3-state Potts model on the square-octagon lattice, with J₁, J₂, J₄ and J₅

The infinite square-octagon lattice consists of the integer points (x, y) with exactly one coordinate divisible by 3, with metric R² = x² + y². Each site has one of 3 colours s, and H = Σ J δ(sᵢ, sⱼ), counting each pair once, with couplings labelled by symmetry class.

class | R² | example | pairs per site
1 | 1 | (1,0) to (2,0) | 1/2
2 | 2 | (1,0) to (0,1) | 1
4 | 5 | (2,0) to (0,1) | 2
5 | 8 | (2,0) to (0,2) | 1

Bound the ground-state energy per site, E₀, for (J₁, J₂, J₄, J₅) = (10, −4, 3, 7), (5, 2, 1, −1), (20, 3, 9, 5) and (10, 3, 3, 2).

With spatial averages P = ⟨δ(sᵢ, sⱼ)⟩, the energy per site is E = (1/2)J₁P₁ + J₂P₂ + 2J₄P₄ + J₅P₅. An inequality that holds in every state of a small cluster can be averaged over all the cluster's symmetry images. That makes it a linear constraint on these moments in any configuration, periodic or not. Below, a, b, c, … are the values on a cluster's sites, in order, and brackets give the classes of their pairs. Each step adds a constraint that the last optimum violates, and minimizes E again. The steps were picked from a wider search, with the final certificate known.

For (10, −4, 3, 7), E = 5P₁ − 4P₂ + 6P₄ + 7P₅. Term by term, E ≥ −4 at the moments (P₁, P₂, P₄, P₅) = (0, 1, 0, 0).
On the 5-site cluster a (1,0), b (0,1), c (3,1), d (0,2), e (3,2) [bd, ce in class 1; ab in 2; ac, ad in 4; ae in 5; bc, de in a further class 6′, with R² = 9; be, cd in a further class 7, with R² = 10], weights 2, −1, 1, 1, 1 give ⟨Σ N²⟩ = 8 − 4P₂ + 8P₄ + 4P₅ ≥ 4+1+1, or L₁ = 1 − 2P₂ + 4P₄ + 2P₅ ≥ 0. Here N is the total weight of the sites of one colour, and 3 integers with a given sum have the least Σ N² when as equal as possible. It was −1 at the last optimum; now linear programming gives E ≥ −5/2 at (0, 1, 1/4, 0).
On the triangle a (1,0), b (2,0), c (0,1) [ab in 1; ac in 2; bc in 4], weights 1, 1, −1 give ⟨Σ N²⟩ = 3 + 2P₁ − 2P₂ − 2P₄ ≥ 1, or L₂ = 1 + P₁ − P₂ − P₄ ≥ 0. It was −1/4; now E ≥ −7/3 at (0, 5/6, 1/6, 0).
On a (1,0), b (2,0), c (0,1), d (3,1), e (0,2), f (3,2) [ab, ce, df in 1; ac, bd in 2; ad, ae, bc, bf in 4; af, be in 5; cd, ef in 6′; cf, de in 7], weights 1, 2, 1, −1, 1, 1 give ⟨Σ N²⟩ = 9 + 4P₁ − 2P₂ + 8P₄ + 6P₅ ≥ 4+4+1, or L₃ = 2P₁ − P₂ + 4P₄ + 3P₅ ≥ 0. It was −1/6; now E ≥ −33/16 at (1/16, 7/8, 3/16, 0).
On (1,0), (0,1), (3,1) [ab in 2; ac in 4; bc in 6′], weights 1, −1, 1 give ⟨Σ N²⟩ = 3 − 2P₂ + 2P₄ − 2P₆′ ≥ 1, or 1 − P₂ + P₄ − P₆′ ≥ 0. On a (1,0), b (2,0), c (0,2), d (3,2) [ab in 1; ac, bd in 4; ad, bc in 5; cd in 6′], unit weights give ⟨Σ N²⟩ = 4 + 2P₁ + 4P₄ + 4P₅ + 2P₆′ ≥ 4+1+1, or −1 + P₁ + 2P₄ + 2P₅ + P₆′ ≥ 0. Adding these two cancels P₆′ and leaves L₄ = P₁ − P₂ + 3P₄ + 2P₅ ≥ 0. It was −1/4; now E ≥ −3/2 at (0, 3/4, 1/4, 0).
The certificate is E + 3/2 = (3/2)L₂ + (5/2)L₄ + P₁ + 2P₅, in which no term is negative. From above, a search of periodic cells suggests colour 1 at (0,−1), (−1,0), (1,0), (0,1), (3,1); colour 2 at (0,2), (−1,3), (1,3), (0,4), (3,4); otherwise colour 3, with periods (6,0), (0,6) (16-site cell). Per cell 0 of 8, 12 of 16, 8 of 32 and 0 of 16 pairs are alike, which matches the optimum, so E₀ = −3/2.
Relative to the ordering energy (a uniformly random configuration’s energy minus this one’s), 14/3 + 3/2 = 37/6, the gap went 41%, 16%, 14%, 9.1%, 0, and dropping one constraint reopens it to 8.1% (L₂) or 9.1% (L₄). For general couplings the multipliers are (−3J₂ − 2J₄)/4 on L₂, (2J₄ − J₂)/4 on L₄, (J₁ + 2J₂)/2 on P₁ and (J₂ − 2J₄ + 2J₅)/2 on P₅. Varying J₅ alone, the proof holds for J₅ ≥ 5. Below 5 the structure is beaten by colour 1 where x − y ≡ 1, 8 mod 9; colour 2 for 5, 7; otherwise colour 3 (12-site cell), with moments (0, 1, 0, 1/2).

For (5, 2, 1, −1), E = (5/2)P₁ + 2P₂ + 2P₄ − P₅. With L₁ to L₄, E ≥ −1 at (0, 0, 0, 1).
On the sites of L₁, weights 2, 1, 1, 1, −1 give ⟨Σ N²⟩ = 8 + 4P₂ + 8P₄ − 4P₅ ≥ 4+1+1, or L₅ = 1 + 2P₂ + 4P₄ − 2P₅ ≥ 0. It was −1; now E ≥ −1/2 at (0, 0, 0, 1/2).
On the sites of L₃, weights 1, 2, 1, 1, −1, 1 give ⟨Σ N²⟩ = 9 + 4P₁ + 6P₂ + 8P₄ − 2P₅ ≥ 4+4+1, or L₆ = 2P₁ + 3P₂ + 4P₄ − P₅ ≥ 0. It was −1/2, but (0, 0, 1/4, 1) still reaches −1/2.
On (1,0), (2,0), (0,2) [ab in 1; ac in 4; bc in 5], weights 1, 1, −1 give ⟨Σ N²⟩ = 3 + 2P₁ − 2P₄ − 2P₅ ≥ 1, or L₇ = 1 + P₁ − P₄ − P₅ ≥ 0. It was −1/4; now E ≥ −2/5 at (0, 0, 1/5, 4/5).
On (2,0), (0,1), (2,3) [ab in 4; bc in 5; ac in 6′], weights 1, 1, −1 give ⟨Σ N²⟩ = 3 + 2P₄ − 2P₅ − 2P₆′ ≥ 1, or 1 + P₄ − P₅ − P₆′ ≥ 0. On a (1,0), b (2,0), c (0,1), d (3,1) [ab in 1; ac, bd in 2; ad, bc in 4; cd in 6′], unit weights give ⟨Σ N²⟩ = 4 + 2P₁ + 4P₂ + 4P₄ + 2P₆′ ≥ 4+1+1, or −1 + P₁ + 2P₂ + 2P₄ + P₆′ ≥ 0. Adding these two cancels P₆′ and leaves L₈ = P₁ + 2P₂ + 3P₄ − P₅ ≥ 0. It was −1/5; now E ≥ −1/4 at (0, 0, 1/4, 3/4).
The certificate is E + 1/4 = (1/4)L₇ + (3/4)L₈ + (3/2)P₁ + (1/2)P₂. Take colour 1 at (0,−1), (2,0), (0,1), (2,3), (4,3); colour 2 at (3,−1), (−1,0), (3,1), (−1,3), (1,3); otherwise colour 3, with periods (6,0), (0,6) (16-site cell). Per cell 0 of 8, 0 of 16, 8 of 32 and 12 of 16 pairs are alike, which matches the optimum, so E₀ = −1/4.
Relative to the ordering energy, 11/6 + 1/4 = 25/12, the gap went 36%, 12%, 12%, 7.2%, 0, and dropping one constraint reopens it to 4.0% (L₇) or 7.2% (L₈). As P₄ = 1/4 − (1/4)L₇ + (1/4)L₈ − (1/2)P₂, any configuration within ε of E₀ has 1/4 − ε ≤ P₄ ≤ 1/4 + (1/3)ε.

For (20, 3, 9, 5), E = 10P₁ + 3P₂ + 18P₄ + 5P₅. With L₁ to L₈, E ≥ 0 at (0, 0, 0, 0).
On a (1,0), b (2,0), c (0,1), d (0,2) [ab, cd in 1; ac in 2; ad, bc in 4; bd in 5], unit weights give ⟨Σ N²⟩ = 4 + 4P₁ + 2P₂ + 4P₄ + 2P₅ ≥ 4+1+1, or L₉ = −1 + 2P₁ + P₂ + 2P₄ + P₅ ≥ 0. It was −1; now E ≥ 11/3 at (0, 2/3, 0, 1/3).
On a (1,0), b (2,0), c (0,1), d (3,1), e (0,2), f (3,2), with [ab] for δ(a, b), add these lines, whose means follow the arrows:
  [ab] + [ce] + [df] → 3P₁
  [ad] + [ae] + [bc] + [bf] → 4P₄
  [af] + [be] → 2P₅
  [ef] − [cd] → 0, in class 6′
Over 3⁶ states the least sum is 1, so L₁₀ = −1 + 3P₁ + 4P₄ + 2P₅ ≥ 0. It was −1/3; now E ≥ 4 at (0, 1/2, 0, 1/2).
The certificate is E − 4 = 3L₉ + L₁₀ + P₁ + 8P₄. Take colour 1 where x + 3y ≡ 2, 5 mod 6; colour 2 for 0, 4; otherwise colour 3 (8-site cell). Per cell 0 of 4, 4 of 8, 0 of 16 and 4 of 8 pairs are alike, which matches the optimum, so E₀ = 4.
Relative to the ordering energy, 12 − 4 = 8, the gap went 50%, 4.2%, 0, and dropping one constraint reopens it to 13% (L₉) or 4.2% (L₁₀). The simpler choice of colour 1 where y ≡ 2 mod 3; colour 2 for 1; otherwise colour 3 (4-site cell) has moments (1/2, 0, 0, 0), so the certificate's nonzero terms are L₁₀ = 1/2 and P₁ = 1/2, and it lies 1/2 + 1/2 = 1 above the lower bound.

For (10, 3, 3, 2), E = 5P₁ + 3P₂ + 6P₄ + 2P₅. With L₁ to L₁₀, E ≥ 7/3 at (0, 1/3, 0, 2/3).
On a (1,0), b (2,0), c (0,1), d (3,1), e (0,2), f (3,2), g (1,3), k (2,3), add:
  [ab] + [ce] + [df] + [gk] → 4P₁
  [ac] + [bd] + [eg] + [fk] → 4P₂
  [ad] + [ae] + [bc] + [bf] + [cg] + [dk] + [ek] + [fg] → 8P₄
Over 3⁸ states the least sum is 2, so L₁₁ = −1 + 2P₁ + 2P₂ + 4P₄ ≥ 0. It was −1/3; now E ≥ 5/2 at (0, 0, 1/4, 1/2).
The certificate is E − 5/2 = 2L₉ + (1/2)L₁₁. Take colour 1 where y ≡ 2 mod 3; colour 2 for 1; otherwise colour 3 (4-site cell). Per cell 1 of 2, 0 of 4, 0 of 8 and 0 of 4 pairs are alike, and the moments are (1/2, 0, 0, 0), so E₀ = 5/2.
Relative to the ordering energy, 16/3 − 5/2 = 17/6, the gap went 5.9%, 0, and dropping one constraint reopens it to 35% (L₉) or 5.9% (L₁₁).

The searches whose results were kept took 0.1 s, with candidate clusters and inequalities already listed.